Order of two Bloch levels at Γ in an orthorhombic lattice with space group Pbcm

A particle in the infinite continuum has H = −∇² + V, with

V = 0.5 C₁ − 0.6 C₂ + 0.6 C₃
C₁ = cos x
C₂ = sin x sin y
C₃ = sin x cos y sin z

The coordinates are the phases bᵢ·r of the cell's reciprocal basis, so ∇² = ∂x² + 1.5∂y² + 2∂z², with energies in units of ħ²b₁²/2m. Reciprocal vectors G = (h, j, l) have integer entries, and |G|² = h² + 1.5j² + 2l².

At Bloch vector k = (0, 0, 0), sector A is even under (x, y, z) → (x, −y + π, z + π), and odd under (−x, y + π, z) and (−x, y + π, −z + π). Sector B is even under (−x, y + π, z), (x, −y + π, z + π) and (−x, y + π, −z + π). Bound their lowest levels, E_A and E_B, and Δ = E_B − E_A.

Bounds are rounded outwards (lower ones down, upper ones up). Percentages, and bounds on Δ for this V, come from the printed numbers.

Term by term V ≥ −(0.5×1 + 0.6×1 + 0.6×1) = −1.7, and subdividing the cell proves V ≥ v = −0.985.

Sector A has symmetrized waves of kinetic energy 1, 1.5, 2.5, …, of which nine are needed.

function | kinetic energy t | mean square
f₁ = sin x | 1 | 1/2
f₂ = sin y | 1.5 | 1/2
f₃ = cos x sin y | 2.5 | 1/4
f₄ = cos y sin z | 3.5 | 1/4
f₅ = sin 2x | 4 | 1/2
f₆ = cos 2x sin y | 5.5 | 1/4
f₇ = sin x cos 2y | 7 | 1/4
f₈ = cos 2x cos y sin z | 7.5 | 1/8
f₉ = sin x sin 2y sin z | 9 | 1/8

C₁f₁ = (1/2) f₅
C₂f₁ = (1/2) f₂ − (1/2) f₆
C₃f₁ = (1/2) f₄ − (1/2) f₈
Vf₁ = −0.3 f₂ + 0.3 f₄ + 0.25 f₅ + 0.3 f₆ − 0.3 f₈
C₁f₂ = f₃
C₂f₂ = (1/2) f₁ − (1/2) f₇
C₃f₂ = (1/2) f₉
Vf₂ = −0.3 f₁ + 0.5 f₃ + 0.3 f₇ + 0.3 f₉

So f₁ has energy θ = 1, and squared couplings (after normalization) w₂ = 0.3² = 0.09, w₄ = 0.3²/2 = 0.045, w₅ = 0.25² = 0.0625, w₆ = 0.3²/2 = 0.045 and w₈ = 0.3²/4 = 0.0225. Orthogonal to f₁ and f₂, H ≥ t + v ≥ 2.5 − 0.985 = 1.515. So E = 0.767 is a lower bound if the Schur complement of H − E on f₁ and f₂ is nonnegative. Each other function lowers that by at most the product of its couplings over t + v − E, which leaves 1/2 × [[a, b], [b, c]], with
a = 0.233 − 0.045/1.748 − 0.0625/2.248 − 0.045/3.748 − 0.0225/5.748 ≥ 0.1635
c = 0.733 − 0.125/0.748 − 0.045/5.248 − 0.0225/7.248 ≥ 0.5542
b = −0.3
As a > 0 and ac ≥ b², E_A ≥ 0.767. From above, f₁ + u f₂ has energy (1 − 0.6 u + 1.5 u²)/(1 + u²), and u = 0.47 gives E_A ≤ 0.860.

Sector B starts at t = 0, 1, 2.5, …, of which seven are needed.

function | t | mean square
g₁ = 1 | 0 | 1
g₂ = cos x | 1 | 1/2
g₃ = sin x sin y | 2.5 | 1/4
g₄ = cos 2x | 4 | 1/2
g₅ = sin x cos y sin z | 4.5 | 1/8
g₆ = sin 2x sin y | 5.5 | 1/4
g₇ = sin 2x cos y sin z | 7.5 | 1/8

C₁g₁ = g₂
C₂g₁ = g₃
C₃g₁ = g₅
Vg₁ = 0.5 g₂ − 0.6 g₃ + 0.6 g₅
C₁g₂ = (1/2) g₁ + (1/2) g₄
C₂g₂ = (1/2) g₆
C₃g₂ = (1/2) g₇
Vg₂ = 0.25 g₁ + 0.25 g₄ − 0.3 g₆ + 0.3 g₇

Here θ = 0, and w₂ = 0.5²/2 = 0.125, w₃ = 0.6²/4 = 0.09 and w₅ = 0.6²/8 = 0.045. Keeping g₁ and g₂, with E = −0.175 below 2.5 − 0.985:
a = 0.175 − 0.09/1.69 − 0.045/3.69 ≥ 0.1095
c = 0.5875 − 0.03125/3.19 − 0.0225/4.69 − 0.01125/6.69 ≥ 0.5712
b = 0.25
As a > 0 and ac ≥ b², E_B ≥ −0.175. From above, g₁ + u g₂ has energy (0.5 u + 0.5 u²)/(1 + 0.5 u²), and u = −0.45 gives E_B ≤ −0.112.

So far −1.035 ≤ Δ ≤ −0.879, which already puts B lower. Now let P project on a sector's n functions of least kinetic energy, listed above or not. Ritz's upper bound ignores the rest. Schur's lower bound keeps the couplings to them, but lowers V to −0.985 among them. Aronszajn's lowers W = V + 0.985 ≥ 0 to WP(PWP)⁻¹PW, and also bounds the second level, which Temple's inequality needs.

sector | n | Ritz (upper) | Schur | Aronszajn | Temple | (upper − best lower)/splitting | time
A | 1 | 1.00 | 0.36 | 0.44 | −2.17 | 59% | 5 ms
A | 3 | 0.845 | 0.784 | 0.789 | 0.615 | 5.9% | 4 ms
A | 7 | 0.8070 | 0.8013 | 0.8014 | 0.7601 | 0.59% | 4 ms
A | 16 | 0.802163 | 0.802105 | 0.802106 | 0.801260 | 0.0060% | 5 ms
A | 36 | 0.80210985 | 0.80210959 | 0.80210959 | 0.80210239 | 2.7×10⁻⁵% | 7 ms
B | 1 | 0.00 | −0.38 | −0.31 | −0.72 | 32% | 5 ms
B | 3 | −0.143 | −0.158 | −0.158 | −0.189 | 1.6% | 4 ms
B | 7 | −0.15402 | −0.15464 | −0.15462 | −0.15752 | 0.063% | 5 ms
B | 17 | −0.154525 | −0.154560 | −0.154560 | −0.154849 | 0.0037% | 6 ms
B | 39 | −0.15455714 | −0.15455717 | −0.15455717 | −0.15455756 | 3.1×10⁻⁶% | 9 ms

Hence −0.95666702 ≤ Δ ≤ −0.95666673, and B is lower. Among all the levels at this k (uncertified), E_A is band 2 and E_B is band 1.

First-order perturbation theory gives Δ = −1. Second order gives 1 − 0.09/0.5 − 0.045/2.5 − 0.0625/3 − 0.045/4.5 − 0.0225/6.5 ≈ 0.768 for A, which is provably too low, by about 3.6% of |Δ|. For B it gives 0 − 0.125/1 − 0.09/2.5 − 0.045/4.5 ≈ −0.171, which is provably too low, by about 1.7% of |Δ|.

With λV in place of V, the two unrounded second-order sums predict Δ ≈ −1 + 0.061295 λ².

λ | predicted | certified Δ
−1 | −0.939 | [−0.957, −0.956]
0.25 | −0.996 | [−0.997, −0.996]
0.5 | −0.985 | [−0.987, −0.986]
1 | −0.939 | [−0.957, −0.956]
2 | −0.755 | [−0.890, −0.889]
4 | −0.0193 | [−0.756, −0.755]